Thermal magnetization of the spin-½ anisotropic XY ferromagnet in a field on the Lieb lattice with two types of bond at T = 10

The infinite Lieb lattice has sites A, B and C in each cell (x,y). With a bare letter meaning cell 0, the bonds of type 1 are the translates of A–B, A–B(−1,0) and A–C; those of type 2 are the translates of A–C(0,−1). Each site has Pauli matrices X, Y, Z, and H is the sum of −2 XᵢXⱼ − YᵢYⱼ over bonds of type 1, −XᵢXⱼ − (1/2) YᵢYⱼ over bonds of type 2 and −3 Zᵢ over sites. Bound ⟨Z₁⟩, where spin 1 is on A, in any equilibrium state at temperature T = 10 that has all of H's symmetries.

Bounds are rounded outwards (lower ones down, upper ones up), unless marked "about". Gaps come from the printed numbers.

In equilibrium no local operator a can lower the free energy, which gives the energy–entropy balance ⟨a†[H,a]⟩/T ≥ ⟨a†a⟩ ln(⟨a†a⟩/⟨aa†⟩). The right side is convex, and so at least its tangent (1 + t)⟨a†a⟩ − c⟨aa†⟩ whenever c ≥ eᵗ.

Number the nearby sites 2 = B, 3 = B(−1,0), 4 = C, 5 = C(0,−1), 6 = A(1,0). Then [H, X₁] = 2iZ₁Y₂ + 2iZ₁Y₃ + 2iZ₁Y₄ + iZ₁Y₅ − 6iY₁ and [H, Z₁] = 4iY₁X₂ − 2iX₁Y₂ + 4iY₁X₃ − 2iX₁Y₃ + 4iY₁X₄ − 2iX₁Y₄ + 2iY₁X₅ − iX₁Y₅, and so on. Symmetry, with complex conjugation, reduces the averages needed below to m₁ = ⟨Z₁⟩, m₂ = ⟨X₁X₂⟩, m₃ = ⟨Y₁Y₂⟩, m₄ = ⟨Y₁Y₄⟩, m₅ = ⟨Y₁Y₅⟩, m₆ = ⟨X₁X₄⟩, m₇ = ⟨X₁X₅⟩, m₈ = ⟨Z₂⟩ and m₉ = ⟨X₁X₆⟩. Each inequality is scaled to whole numbers.

For a lower bound:
a = X₁ + iY₁ has ⟨a†a⟩ = 2 − 2m₁, ⟨aa†⟩ = 2 + 2m₁ and ⟨a†[H,a]⟩ = −12 + 12m₁ + 8m₂ + 4m₃ + 2m₄ + m₅ + 4m₆ + 2m₇, and with t = 1/8, c = 17/15 gives −71 + 343m₁ + 48m₂ + 24m₃ + 12m₄ + 6m₅ + 24m₆ + 12m₇ ≥ 0.
a = −iY₂ − X₁Z₂ has ⟨a†a⟩ = 2 + 2m₂, ⟨aa†⟩ = 2 − 2m₂ and ⟨a†[H,a]⟩ = 8 + 6m₁ + 16m₂ + 4m₃ + 2m₄ + m₅ + 6m₈ + 8m₉, and with t = 1, c = 11/4 gives 23 + 6m₁ − 79m₂ + 4m₃ + 2m₄ + m₅ + 6m₈ + 8m₉ ≥ 0.
Added with weights 2, 1, these make −119 + 692m₁ + 17m₂ + 52m₃ + 26m₄ + 13m₅ + 48m₆ + 24m₇ + 6m₈ + 8m₉ ≥ 0. As no m exceeds 1 in size, m₁ ≥ −75/692, about −0.108.

For an upper bound:
a = X₁ − iY₁ has ⟨a†a⟩ = 2 + 2m₁, ⟨aa†⟩ = 2 − 2m₁ and ⟨a†[H,a]⟩ = 12 + 12m₁ + 8m₂ + 4m₃ + 2m₄ + m₅ + 4m₆ + 2m₇, and with t = 3/2, c = 9/2 gives 52 − 128m₁ + 8m₂ + 4m₃ + 2m₄ + m₅ + 4m₆ + 2m₇ ≥ 0.
As no m exceeds 1 in size, m₁ ≤ 73/128, about 0.570.

Imposing this for every a on k connected sites, at 12 equally spaced t up to ±1.1, with stationarity and positive density matrices on k + 1 sites, is a semidefinite program. Gaps are relative to the last interval's midpoint, 0.272.
k | shapes of k sites | unknown averages | m₁ ≥ | m₁ ≤ | gap | time
1 | 3 | 12 | −0.133 | 0.490 | 229% | 0.2 s
2 | 3 | 68 | 0.186 | 0.351 | 61% | 0.5 s
3 | 6 | 402 | 0.220 | 0.324 | 38% | 11 s

At k = 3, the range is [−0.995, 0.995] without the balance inequalities, [0.220, 0.518] with only the negative t, [0.184, 0.325] with only the positive t, and [0.217, 0.326] with four t up to ±0.9. Leaving out stationarity gives [0.208, 0.336]. At other temperatures, with the t spaced to suit, it is [0.070, 0.079] at T = 40, [0.131, 0.162] at T = 20, [0.294, 0.568] at T = 5 and [0.280, 0.766] at T = 5/2.